Temple and Schur bounds for Cu₄ as a cubane

All 4 sites are Cu²⁺ (s = 1/2). H = Σ J Sᵢ·Sⱼ over 6 bonds (model values, cm⁻¹):
J = 40 on 1–2
J = 30 on 3–4
J = 11 on 2–4
J = 10 on 1–3, 2–3
J = 8 on 1–4
Bound E(S), the lowest energy of total spin S, and find the ground state's spin.

Bounds are rounded outwards (lower ones down, upper ones up), and the terms of Schur's sum are rounded up. Errors and differences come from the printed numbers.

With S(…) summing spins, H is H₀ = 40 S₁·S₂ + 30 S₃·S₄ + 10 S(1,2)·S(3,4) plus V = −2 S₁·S₄ + S₂·S₄. If S(1,2) and S(3,4) have spins a and b, H₀ has Kambe's levels ε = 15 a(a+1) + 10 b(b+1) + 5 S(S+1) − 52.5. Piece by piece,
  −2 S₁·S₄ ≥ −2×(1/2)×(1/2) = −0.5
  S₂·S₄ ≥ −(1/2)×(1/2 + 1) = −0.75
So V ≥ −0.5 − 0.75 = −1.25.

By Weyl, a sector's nth level is at least its nth ε − 1.25; ρ is this bound for n = 2. Its first Kambe state has ⟨H⟩ = η ≥ E, where each bond of V adds J × projection factors × the dot product of the groups it joins. V's squared elements w to other states follow from 6j symbols, and only nonzero ones are listed. Temple gives E ≥ η − Σw/(ρ − η) if η < ρ. The Schur complement gives E ≥ L if L < ρ and Σ w/(ε − 1.25 − L) ≤ η − L.

S = 1, 3 multiplets: (a, b) = (0, 1) at ε = −22.5, (1, 0) at −12.5, (1, 1) at 7.5.
  η = −22.5 + 0 + 0 = −22.5, and ρ = −13.75.
  To (1, 0) at −12.5: w = (−2 − 1)²×1/16 = 0.5625
  To (1, 1) at 7.5: w = (−2 − 1)²×1/8 = 1.125
  Temple: E ≥ −22.5 − 1.6875/8.75 ≥ −22.6929.
  Schur: L = −22.6026 works, as 0.5625/8.8526 + 1.125/28.8526 ≤ 0.06355 + 0.039 = 0.10255 ≤ 0.1026.

S = 0, 2 multiplets: (a, b) = (0, 0) at ε = −52.5, (1, 1) at −2.5.
  η = −52.5 + 0 + 0 = −52.5, and ρ = −3.75.
  To (1, 1) at −2.5: w = (−2 − 1)²×3/16 = 1.6875
  Temple: E ≥ −52.5 − 1.6875/48.75 ≥ −52.5347.
  Schur: L = −52.5346 works, as 1.6875/48.7846 ≤ 0.0346 ≤ 0.0346.

Diagonalization certifies −22.59103 ≤ E(1) ≤ −22.59102. Errors from that upper end, relative to η − E ≈ −22.5 + 22.59102 = 0.09102, with Schur and Ritz keeping the lowest Kambe states exactly:
  Weyl: ≥ −23.75 (1273%)
  Temple: ≥ −22.6929 (112%)
  1 state: ≥ −22.6026 (13%), ≤ −22.5 (100%)
  2 states: ≥ −22.5929 (2.1%), ≤ −22.5559 (39%)
With the true second level, about −12.45, in place of ρ, Temple's formula would give −22.5 − 1.6875/10.05 ≈ −22.6679, an error of 84%.

For other spins Weyl gives E(2) ≥ 26.25 from (1, 1). So S = 0 is lowest, by between −22.59103 + 52.5 = 29.90897 and −22.59102 + 52.5346 = 29.94358 cm⁻¹.